How much frustration a ferromagnet on an eight-coordinated cubic net survives, J = (−1, −1, J₃)

Spins 1/2 sit on an infinite eight-coordinated cubic net. Its 3D cell has six sites (A1 to A6), and A2(0,−1,−1) is A2 shifted by (0,−1,−1) cells. Each cell's 24 bonds form three symmetry classes:
class 1, J₁ = −1: A1–A2, A1–A2(0,−1,−1), A3–A4, A3–A4(−1,−1,0), A5–A6, A5–A6(−1,0,−1) (making chains)
class 2, J₂ = −1: A1–A3(0,0,−1), A1–A4(−1,0,0), A1–A5(0,0,1), A1–A6, A2–A3, A2–A4(0,1,1), A2–A5(−1,0,0), A2–A6(−1,1,0), A3–A5, A3–A6(−1,−1,0), A4–A5(1,1,1), A4–A6(−1,0,0) (making a connected net)
class 3, J₃ > 0: A1–A2(0,0,−1), A1–A2(−1,−1,−1), A3–A4(0,−1,0), A3–A4(−1,−1,−1), A5–A6(0,1,0), A5–A6(0,0,−1) (making chains)
H = Σ J Sᵢ·Sⱼ counts each bond once, with ħ = 1. Bound J₃*, the largest J₃ at which the fully polarized state is a ground state.

Bounds, including the single magnon's threshold, are rounded outwards (lower ones down, upper ones up), and a tiny safety margin can shift even round values. Gaps and percentages come from the printed bounds, but the figure after “at least” is the exact difference, rounded down.

Let p₁, p₂, p₃ average the singlet projector Π = 1/4 − S·S by class. A cell's energy exceeds the polarized state's by 6p₁ + 12p₂ − 6J₃p₃. Three spins obey aΠ₁₂ + bΠ₂₃ ≥ Π₁₃/(1/a + 1/b) for a, b > 0, like conductances in series. The path A1–A3(0,0,−1)–A2(0,0,−1) spans a class-3 bond. Sharing each ferromagnetic coupling among that path's symmetry copies gives 1 to each of its two class-2 bonds. So J₃* ≥ 1/(2 × 1) = 1/2.

To test a magnon, tilt the spins by small angles proportional to u = 8, 8, 0, −1, 0, 4 on A1, A2, A3, A4, A5, A6, changing sign with each step along the first, second or third axis. A bond's Π is then proportional to (Δu)², and by class Σ(Δu)² is 2 × 1² + 2 × 4² = 34, 1² + 3² + 3 × 4² + 7² + 4 × 8² + 9² = 444 and 2 × 1² + 2 × 4² + 2 × 16² = 546. So J₃* ≤ (34 + 444)/546 = 239/273 < 0.876.

Each of these optimized states lies below the polarized one for J₃ over its entry, by interval arithmetic.
state | J₃* ≤
one magnon, with Bloch phases (143°, −168°, −168°) per cell | 0.854
twelve unentangled spins, repeated by (1,1,0) (1,0,1) (0,1,1), with p₃ = 0.47 | 0.876
one 16-site and one 8-site cluster, repeated by (1,1,2) (1,−1,0) (0,1,−1), with p₃ = 0.56 | 0.804
two 12-site clusters joined by six 4-site gates, repeated by (2,2,0) (1,0,1) (0,1,1), with p₃ = 0.59 | 0.781
A search for compact bound states of two, three or four magnons found none that beats one magnon.

Spread the coefficients of 6p₁ + 12p₂ − 6J₃p₃ over a cluster to make an operator W, perhaps with added terms whose weights cancel over equivalent places. If W ≥ 0, then summing its symmetry copies shows that no state lies below the polarized one, so J₃* ≥ J₃. Here are five of 46 clusters tried with tuned weights, each the best trade-off of bound and simplicity in its size range, except V, picked as a weaker contrast:
I, a triangle with two of its 18 neighbours: A1, A2(0,0,−1), A3(0,0,−1), A2, A1(0,1,0)
II, a class-3 bond with four of its 13 neighbours and one further site: A1, A2(0,0,−1), A4(−1,0,0), A4(0,1,0), A3(0,1,0), A1(1,1,0), A2(−1,−1,−1)
III, a class-1 bond with six of its 14 neighbours and three further sites: A1, A2, A5(−1,0,0), A5(0,0,1), A6(−1,0,0), A3, A4(−1,0,0), A1(0,0,1), A2(−1,−1,−1), A4, A3(0,1,0)
IV, a triangle with eight of its 18 neighbours and two further sites: A1, A2(0,0,−1), A3(0,0,−1), A6, A5(−1,0,−1), A5(0,0,1), A6(−1,1,−1), A1(0,0,−1), A2(0,−1,−1), A4(0,0,−1), A4(−1,−1,−1), A5, A6(−1,0,−1)
V, A1 with its eight neighbours and four further sites: A1, A3(0,0,−1), A4(−1,0,0), A2(0,0,−1), A2(−1,−1,−1), A6, A5(0,0,1), A2, A2(0,−1,−1), A3, A4, A3(1,1,0), A4(−1,−1,0)
The table has the best J₃ at which a search by Newton's method certified each, to 0.001, with the number of free weights in brackets.
cluster | sites | equal weights | tuned weights | added pair terms | added four-site terms | gap relative to 0.781 | seconds
I | 5 | 0.499 | none free | none free | none free | 36% | <0.1
II | 7 | 0.316 | 0.499 (2) | none free | none free | 36% | 0.3
III | 11 | 0.374 | 0.509 (6) | 0.543 (16) | not run | 30% | 4
IV | 13 | 0.320 | 0.512 (8) | 0.529 (20) | not run | 32% | 11
V | 13 | 0.299 | 0.499 (7) | 0.556 (19) | not run | 29% | 11

At J₃ = 0.51, number the sites of IV from 1 to 13 and share out these weights evenly:
Π, class 1, total 6: 1.7 over 1–9, 2–8; 2 over 3–10, 3–11; 2.1 over 4–12, 5–13; 0.2 over 12–13
Π, class 2, total 12: 7 over 1–3, 2–3; 2.7 over 1–4, 2–5; 2.3 over 1–6, 2–7; 0.4 over 8–12, 9–13; −0.4 over 10–13, 11–12
Π, class 3, total −3.06: −1.9 over 1–2; −1.16 over 4–6, 5–7
Interval Cholesky factorization proves W ≥ 0.0014 outside the polarized multiplet, where it vanishes, so J₃* ≥ 0.51. The table's 0.512 comes from a separate certificate at that J₃, with the weights tuned to seven decimals.

The best lower bound is the table's entry for V with added pair terms, whose certificate isn't printed. So 0.556 ≤ J₃* ≤ 0.781. Cluster V closes 20% of the distance from 0.5 to 0.781. The softest single magnon found would put the threshold at 0.854, which the state of two 12-site clusters joined by six 4-site gates proves too high by at least 0.072.